N-representability conditions along a potential curve: starting from one Mn–H σ bond and two unpaired electrons of MnHO₂ with its Mn–H bond stretched to 1.90 Å

We compare three geometries.
A. MnHO₂, trigonal planar at the metal, with its Mn–H bond stretched from 1.67 to 1.90 Å.
B. MnHO₂, trigonal planar at the metal, with its Mn–H bond stretched from 1.67 to 2.55 Å.
C. MnHO₂, trigonal planar at the metal, with its Mn–H bond stretched from 1.67 to 3.55 Å.

We keep 4 electrons in 4 localized ROHF/def2-SVP orbitals of the triplet, and freeze the other 38. Filled in the mean field: 1 = σ(Mn–H). Half filled: 2 = p(O3), 3 = p(O4). Empty: 4 = σ*(Mn–H).

H = Σ h_pq E_pq + ½ Σ (pq|rs)(E_pq E_rs − δ_qr E_ps), where E_pq = a_p†a_q + b_p†b_q, and a and b annihilate up and down electrons. Our bounds are for this finite model, defined by these rounded integrals, with h_pq = h_qp, (pq|rs) = (qp|rs) = (rs|pq) and all others zero. All energies are in millihartree. H leaves out the nuclear repulsion and the frozen electrons' energy, which change with the geometry, so only the gaps can be compared between geometries. Each integral is given at A/B/C.
h11 = −1324/−1126/−952, h22 = −1244/−1217/−1191, h33 = −1244/−1217/−1191, h44 = −1058/−992/−950, h14 = −6/−13/−29, h23 = −19/−20/−20
(11|11) = 492/419/355, (11|22) = 205/180/157, (11|33) = 205/180/157, (11|44) = 377/329/289, (22|22) = 756/761/763, (22|33) = 200/199/199, (22|44) = 286/259/241, (33|33) = 756/761/763, (33|44) = 286/259/241, (44|44) = 414/345/312
(12|12) = 1/1/1, (13|13) = 1/1/1, (14|14) = 98/100/117, (24|24) = 4/4/3, (34|34) = 4/4/3
(11|14) = −79/−79/−86, (11|23) = −2/−1/−1, (22|14) = 43/46/58, (22|23) = −2/−2/−2, (33|14) = 43/46/58, (33|23) = −2/−2/−2, (44|14) = 14/−3/−1, (44|23) = −5/−3/−3
(12|24) = 1/1/1, (13|34) = 1/1/1, (14|23) = −2/−1/−2

We want one set of conditions that bounds the energy E of the lowest triplet well at all three geometries. Which are needed where? The variational 2-RDM (two-electron reduced density matrix) lower bound, or bootstrap, is a semidefinite program. Its unknowns are the one- and two-body moments (expectation values), and it minimizes ⟨H⟩ under conditions that the true state meets. The moments that it finds, the minimizer, need not be those of any state. They can be taken real, and averaged over spin rotations and the changes of orbitals' signs that leave H unchanged. For an open shell, averaging over rotations makes the program smaller but the bound weaker. We start with the sum rules ⟨N⟩ = 4, ⟨E_pq N⟩ = 4⟨E_pq⟩ and ⟨S²⟩ = 2, and with ⟨O†O⟩ ≥ 0 for every O that removes two electrons (the P condition), adds two (Q) or moves one (G). At each step we try further conditions, going on to larger ones, up to a limit, if none gains much. We shortlist them by their results, and from that list keep the cheapest that lowers the largest gap at least half as much as the best.

For orbital 1, say, α1 = a1†a1, β1 = b1†b1, α1′ = 1 − α1, n1 = E11, m1 = 2 − n1, q1 = n1 − 1, S1 is its spin, and z1, s1 and d1 project on zero, single and double occupation. Numbers are computed in floating point unless they are called proved. Proved bounds are rounded outwards. Unproved energies and gains can be off by 1 in their last digit, as we round them so that they add up. Working uses the printed numbers, an expectation value given without working uses the unrounded moments, and a 0 may be a small number rounded.

The upper bounds come from trial states. Their main configurations are given as the number of electrons in each orbital, with their weights rounded down.
At A, the lowest triplet eigenvector is at −3638.937, with 2110 98.1%, 0112 1.7%, 1111 0.17%.
At B, the lowest triplet eigenvector is at −3370.687, with 2110 95.4%, 0112 4.0%, 1111 0.55%.
At C, the lowest triplet eigenvector is at −3154.015, with 2110 82.6%, 0112 13.8%, 1111 3.5%.

Step 1. P, Q and G leave gaps of 0.270, 0.557 and 1.704.

We look at A. We show a few of the moments, rounded, in units of 10⁻⁴. We mostly pick ones that differ a lot from the trial state's, or that a test below depends on.
moment | meaning | trial state | minimizer
d4 | σ*(Mn–H) doubly occupied | 170 | 176
S1·S2 | spin correlation of σ(Mn–H) and p(O3) | −3 | 84
S2·S3 | spin correlation of p(O3) and p(O4) | 2500 | 2147
S2·S4 | spin correlation of p(O3) and σ*(Mn–H) | 3 | 91
S3·S4 | spin correlation of p(O4) and σ*(Mn–H) | 3 | 91
E32 | an electron from p(O3) to p(O4) | 0 | 63
E41² | a pair from σ(Mn–H) to σ*(Mn–H) | −2586 | −2624
Against the trial state, the minimizer changes the terms of H that move no electrons by +0.479. Among the others, it saves most on moving a pair from σ(Mn–H) to σ*(Mn–H) (−0.366), then an electron from p(O3) to p(O4) (−0.321).

To find the numbered tests, we scan thousands of simple inequalities at the minimizer, and pick a few that it breaks, favouring short ones with a large estimated gain.

(1) W = S1·S4 − S3·S4 vanishes unless σ*(Mn–H) has an unpaired electron. If only orbital 1 has one too, W ≥ −¾, and if only 3 has, W ≥ −¼. If both have, W is 0 in the quartet and ±½√3 in the doublets. So, rounding down, W ≥ −⅞ s4.
⟨⅞ s4 + S1·S4 − S3·S4⟩ = ⅞(22) + (−12) − 91 ≈ −84, which is impossible. The trial state gives 0.6.

We look at B.
moment | meaning | trial state | minimizer
d4 | σ*(Mn–H) doubly occupied | 403 | 414
S2·S3 | spin correlation of p(O3) and p(O4) | 2500 | 1637
S2·S4 | spin correlation of p(O3) and σ*(Mn–H) | 10 | 223
E32 | an electron from p(O3) to p(O4) | 0 | 147
E41² | a pair from σ(Mn–H) to σ*(Mn–H) | −3920 | −3967
Against the trial state, the minimizer changes the terms of H that move no electrons by +0.75. Among the others, it saves most on moving an electron from p(O3) to p(O4) (−0.71), then a pair from σ(Mn–H) to σ*(Mn–H) (−0.47).

(2) The spin of p(O3) can couple to σ*(Mn–H) only while that holds one electron, and S2·S4 is −¾ in a singlet and ¼ in a triplet. So S2·S4 ≤ ¼ s4.
⟨¼ s4 − S2·S4⟩ = ¼(77) − 223 ≈ −204, which is impossible. The trial state gives 4.2.

We look at C.
moment | meaning | trial state | minimizer
S1·S3 | spin correlation of σ(Mn–H) and p(O4) | −114 | 507
S2·S3 | spin correlation of p(O3) and p(O4) | 2500 | −209
S2·S4 | spin correlation of p(O3) and σ*(Mn–H) | 81 | 721
S3·S4 | spin correlation of p(O4) and σ*(Mn–H) | 81 | 721
E32 | an electron from p(O3) to p(O4) | 0 | 471
Against the trial state, the minimizer changes the terms of H that move no electrons by +0.35. Among the others, it saves most on moving an electron from p(O3) to p(O4) (−2.40).

(3) An odd number of electrons in σ(Mn–H), p(O4) and σ*(Mn–H) leaves a net spin. With Y = m1 + q3 − n4 and T = S1 − S3 + S4, Y + 2Tz is odd, so its square is at least 1, and averaging over rotations gives 3Y² + 4T² ≥ 3.
⟨Y²⟩ = ⟨1 + m1 + n4 + 2 z1 − s3 + 2 d4 + 2 m1q3 − 2 m1n4 − 2 q3n4⟩ = 10000 + 3352 + 3352 + 2(1395) − 9979 + 2(1400) + 2(−3) − 2(6147) − 2(−3) = 21
⟨T²⟩ = ⟨¾ s1 + ¾ s3 + ¾ s4 − 2 S1·S3 + 2 S1·S4 − 2 S3·S4⟩ = ¾(563) + ¾(9979) + ¾(551) − 2(507) + 2(−149) − 2(721) ≈ 5566
⟨3Y² + 4T² − 3⟩ = 3(21) + 4(5566) − 30000 = −7673, which is impossible. The trial state gives 808.

(4) The spin of p(O4) can couple to σ*(Mn–H) only while that holds one electron. So S3·S4 ≤ ¼ s4.
⟨¼ s4 − S3·S4⟩ = ¼(551) − 721 ≈ −583, which is impossible. The trial state gives 6.8.

Erdahl's T1 condition is ⟨O†O + OO†⟩ ≥ 0 for any sum O of products of three annihilators. The three-body terms cancel. Braces limit O to some orbitals. Three sets in braces give the orbitals for each of O's three factors. We can ask that a few orbitals have a positive reduced density matrix, with only the electron numbers and spins that the other orbitals can complete. Its higher moments are new unknowns, shared with any other condition on those orbitals.
A condition's cost is its number of Lagrange multipliers: one for an equation or inequality, and r(r + 1)/2 for each spin block with r rows, which makes 424 for P, Q and G. Its gain is the rise in the bound when we add it and solve again.
To search for good orbitals for a type of condition, we estimate the gains of many choices at one geometry, solve with up to three of the most promising, and list the best at that geometry. Other candidates may just take the orbitals of a numbered test. In all we solve with 8 conditions, and list 6.
condition | cost | gain at A | gain at B | gain at C | largest gap
(1) alone | 1 | 0.041 | 0.109 | 0.203 | 1.501
T1 on {1,4} | 3 | 0.001 | 0.001 | 0.011 | 1.693
(3) for every choice of orbitals | 12 | 0.195 | 0.380 | 0.686 | 1.018
(4) for every choice of orbitals | 12 | 0.187 | 0.386 | 0.891 | 0.813
density matrix of {2,4} | 13 | 0.040 | 0.111 | 0.284 | 1.420
T1 on {1}{4}{2,3} | 13 | 0.242 | 0.491 | 1.080 | 0.624
We keep (4) for every choice of orbitals, and the gaps become 0.083, 0.171 and 0.813.

Step 2. The largest gap is at C.
moment | meaning | trial state | minimizer
q2q3 | excess electrons in p(O3) times excess electrons in p(O4) | 0 | −4
S1·S2 | spin correlation of σ(Mn–H) and p(O3) | −114 | 96
S2·S3 | spin correlation of p(O3) and p(O4) | 2500 | 2022
E32 | an electron from p(O3) to p(O4) | 0 | 83
E32n4 | an electron from p(O3) to p(O4), times electrons in σ*(Mn–H) | 0 | 1568

(5) This tests the amplitude for moving an electron from p(O3) to p(O4) with the T1 operators u = a2b2a4, v = a2b3a4 and w = b2a3a4, writing (u,v) for ⟨u†v + vu†⟩.
(u,u) = ⟨α2β2α4 + α2′β2′α4′⟩ = ⟨½ − ½ q2 − ½ s2 + ½ q2n4⟩ = 5000 − ½(0) − ½(9996) + ½(0) = 2
(v,v) = ⟨α2β3α4 + α2′β3′α4′⟩ = ⟨¼ − ¼ q2 − ¼ q3 + ¼ q2q3 + ¼ q2n4 + ¼ q3n4 − ⅓ S2·S3 + ⅓ S2·S4 − ⅓ S3·S4⟩ = 2500 − ¼(0) − ¼(0) + ¼(−4) + ¼(0) + ¼(0) − ⅓(2022) + ⅓(96) − ⅓(96) = 1825
(w,w) = ⟨β2α3α4 + β2′α3′α4′⟩ = ⟨¼ − ¼ q2 − ¼ q3 + ¼ q2q3 + ¼ q2n4 + ¼ q3n4 − ⅓ S2·S3 − ⅓ S2·S4 + ⅓ S3·S4⟩ = 2500 − ¼(0) − ¼(0) + ¼(−4) + ¼(0) + ¼(0) − ⅓(2022) − ⅓(96) + ⅓(96) = 1825
(u,v) = ⟨−b3†b2 + b3†b2α2 + b3†b2α4⟩ = ⟨−½ E32m2 + ⅓ E32n4 + ⅙ E42E34⟩ = −½(42) + ⅓(1568) + ⅙(−784) = 371
(u,w) = ⟨a3†a2 − a3†a2β2 − a3†a2α4⟩ = ⟨½ E32m2 − ⅙ E32n4 + ⅙ E42E34⟩ = ½(42) − ⅙(1568) + ⅙(−784) = −371
(v,w) = ⟨−a2†b3†b2a3⟩ = ⟨⅔ S2·S3⟩ = ⅔(2022) = 1348
For O = 3u − v + w, (O,O) = 9(2) + 1825 + 1825 − 6(371) + 6(−371) − 2(1348) = −3480, which is impossible. The trial state gives 0.

(6) An odd number of electrons in σ(Mn–H), p(O3) and σ*(Mn–H) leaves a net spin. With Y = m1 − q2 − n4 and T = S1 − S2 + S4, Y + 2Tz is odd, so 3Y² + 4T² ≥ 3.
⟨Y²⟩ = ⟨1 + m1 + n4 + 2 z1 − s2 + 2 d4 − 2 m1q2 − 2 m1n4 + 2 q2n4⟩ = 10000 + 3207 + 3207 + 2(1411) − 9996 + 2(1411) − 2(0) − 2(6029) + 2(0) = 4
⟨T²⟩ = ⟨¾ s1 + ¾ s2 + ¾ s4 − 2 S1·S2 + 2 S1·S4 − 2 S2·S4⟩ = ¾(385) + ¾(9996) + ¾(385) − 2(96) + 2(−193) − 2(96) = 7304.5
⟨3Y² + 4T² − 3⟩ = 3(4) + 4(7304.5) − 30000 = −770, which is impossible. The trial state gives 808. Mixing in 770/1578 ≈ 49% of the trial state would repair it, so alone it can close at most that much of the gap.

We solve with 6 conditions, and list 4.
condition | cost | gain at A | gain at B | gain at C | largest gap
(6) alone | 1 | 0.020 | 0.034 | 0.029 | 0.784
(5) alone | 1 | 0.051 | 0.096 | 0.167 | 0.646
T1 on {1,4} | 3 | 0.000 | 0.000 | 0.000 | 0.813
T1 on {2}{4}{2,3} | 7 | 0.052 | 0.098 | 0.210 | 0.603
We keep (5) alone, and the gaps become 0.032, 0.075 and 0.646.

Step 3. The largest gap is at C.
moment | meaning | trial state | minimizer
S1·S2 | spin correlation of σ(Mn–H) and p(O3) | −114 | 126
S2·S3 | spin correlation of p(O3) and p(O4) | 2500 | 1794
E32 | an electron from p(O3) to p(O4) | 0 | 128
E41 | an electron from σ(Mn–H) to σ*(Mn–H) | 1279 | 1276
E21E42 | electrons from σ(Mn–H) to p(O3) and from p(O3) to σ*(Mn–H) | −1691 | −2942

(7) This tests the amplitude for moving an electron from σ(Mn–H) to σ*(Mn–H) with the T1 operators u = a1b2a4, v = b1a2a4 and w = a1b1a2.
(u,u) = ⟨α1β2α4 + α1′β2′α4′⟩ = ⟨¼ m1 + ¼ n4 − ¼ m1q2 − ¼ m1n4 + ¼ q2n4 − ⅓ S1·S2 + ⅓ S1·S4 − ⅓ S2·S4⟩ = −14, which is already impossible
(v,v) = ⟨β1α2α4 + β1′α2′α4′⟩ = ⟨¼ m1 + ¼ n4 − ¼ m1q2 − ¼ m1n4 + ¼ q2n4 − ⅓ S1·S2 − ⅓ S1·S4 + ⅓ S2·S4⟩ = 181
(w,w) = ⟨α1β1α2 + α1′β1′α2′⟩ = ⟨½ − ½ m1 + ½ q2 + z1 − ½ m1q2⟩ = 4740
(u,v) = ⟨−a1†b2†b1a2⟩ = ⟨⅔ S1·S2⟩ = 84
(u,w) = ⟨a4†b2†b1a2⟩ = ⟨⅙ E41 + ⅙ E41q2 + ⅓ E21E42⟩ = −769
(v,w) = ⟨−a4†a1β1′ + a4†a1α2⟩ = ⟨⅙ E41 − ½ E41m1 + ⅙ E41q2 − ⅙ E21E42⟩ = 1152
For O = 4u − 4v + w, (O,O) = 16(−14) + 16(181) + 4740 − 32(84) + 8(−769) − 8(1152) = −10644, which is impossible. The trial state gives 990.

We solve with 8 conditions, and list 4.
condition | cost | gain at A | gain at B | gain at C | largest gap
(7) alone | 1 | 0.000 | 0.000 | 0.217 | 0.429
T1 on {1,4} | 3 | 0.004 | 0.002 | 0.005 | 0.641
T1 on {1}{2}{4} | 4 | 0.013 | 0.030 | 0.106 | 0.540
T1 on {1}{2}{1,4} | 7 | 0.013 | 0.031 | 0.264 | 0.382
We keep (7) alone, and the gaps become 0.032, 0.075 and 0.429.

Step 4. The largest gap is at C.
moment | meaning | trial state | minimizer
m1q3 | holes in σ(Mn–H) times excess electrons in p(O4) | 0 | −21
S1·S3 | spin correlation of σ(Mn–H) and p(O4) | −114 | 125
S2·S3 | spin correlation of p(O3) and p(O4) | 2500 | 2113
E41 | an electron from σ(Mn–H) to σ*(Mn–H) | 1279 | 1278
E31² | a pair from σ(Mn–H) to p(O4) | 0 | 1

(8) An orbital that is empty or doubly occupied acts as a spin ½ (Anderson's pseudospin), which adding a pair flips. W = ¼[(n1 − 1)(n3 − 1) + (E13² + E31²)] is a product of the pseudospins of σ(Mn–H) and p(O4). It is ¼ or −¾ if neither is singly occupied, and otherwise 0. So W ≤ ¼(1 − s3).
⟨¼(1 − s3) − W⟩ = ⟨¼ − ¼ q3 − ¼ s3 + ¼ m1q3 − ½ E31²⟩ = 2500 − ¼(0) − ¼(9997) + ¼(−21) − ½(1) = −5, which is impossible. The trial state gives 0.

T2 is like T1, but for products of a creator followed by two annihilators.
(9) This tests the spins and occupations of σ(Mn–H), p(O4) and σ*(Mn–H) with the T2 operators u = E31a4 and v = E34a1.
(u,u) = ⟨½ m1 + ½ n4 + ½ m1q3 − ½ m1n4 − ½ q3n4 − 2 S1·S3⟩ = ½(3262) + ½(3262) + ½(−21) − ½(6024) − ½(−21) − 2(125) = 0
(v,v) = ⟨½ m1 + ½ n4 + ½ m1q3 − ½ m1n4 − ½ q3n4 − 2 S3·S4⟩ = ½(3262) + ½(3262) + ½(−21) − ½(6024) − ½(−21) − 2(125) = 0
(u,v) = ⟨−¼ m1 − ¼ n4 − ¼ m1q3 + ¼ m1n4 + ¼ q3n4 + S1·S3 − S1·S4 + S3·S4⟩ = −¼(3262) − ¼(3262) − ¼(−21) + ¼(6024) + ¼(−21) + 125 − (−166) + 125 = 291
For O = u − v, (O,O) = 0 + 0 − 2(291) = −582, which is impossible. The trial state gives 269.

Doublet or quartet limits O to that spin.
We solve with 11 conditions, and list 7.
condition | cost | gain at A | gain at B | gain at C | largest gap
T1 on {1,4} | 3 | 0.004 | 0.002 | 0.004 | 0.425
(9) with any coefficients | 3 | 0.013 | 0.030 | 0.129 | 0.300
T2 on {3}†{1}{4} | 4 | 0.013 | 0.030 | 0.129 | 0.300
T1 on {1}{3}{4} | 4 | 0.013 | 0.030 | 0.129 | 0.300
(8) for every choice of orbitals | 12 | 0.003 | 0.002 | 0.004 | 0.425
T1 on {1,3,4} | 37 | 0.018 | 0.035 | 0.363 | 0.066
quartet T2 on {1,3,4} | 45 | 0.001 | 0.000 | 0.052 | 0.377
We keep T1 on {1,3,4}, and the gaps become 0.014, 0.040 and 0.066.

T2′ extends T2 by letting each of its two squares add its own single annihilators, on any of the same orbitals, to O.
The non-parallelity error, the largest gap less the smallest, has gone from 1.434 to 0.052. For comparison, P, Q and G would leave 0.000, 0.000 and 0.000 with all of T1 at a cost of 220, or 0.000, 0.000 and 0.000 with all of T2′ at a cost of 2928.

For the member of the multiplet with Sz = S, which S₊ annihilates, instead of the average over rotations, P, Q and G alone would cost 1156 and leave an energy gap of 0.000 at A, 0.000 at B and 0.000 at C.

For the conditions that we kept, the Lagrange multipliers write H as a constant plus terms with nonnegative expectation values (a sum-of-squares certificate, too long to print). Rounding them and the trial states, checking in exact arithmetic and rounding the result outwards proves −3638.952 ≤ E(A) ≤ −3638.937, −3370.727 ≤ E(B) ≤ −3370.686 and −3154.082 ≤ E(C) ≤ −3154.014.
Evaluating the certificate in the trial state shows where the remaining gap at C is, rounded so as to add up: 0.014 in (4) for every choice of orbitals, 0.049 in (7) and 0.003 in T1 on {1,3,4}. The other conditions have under 0.001 each.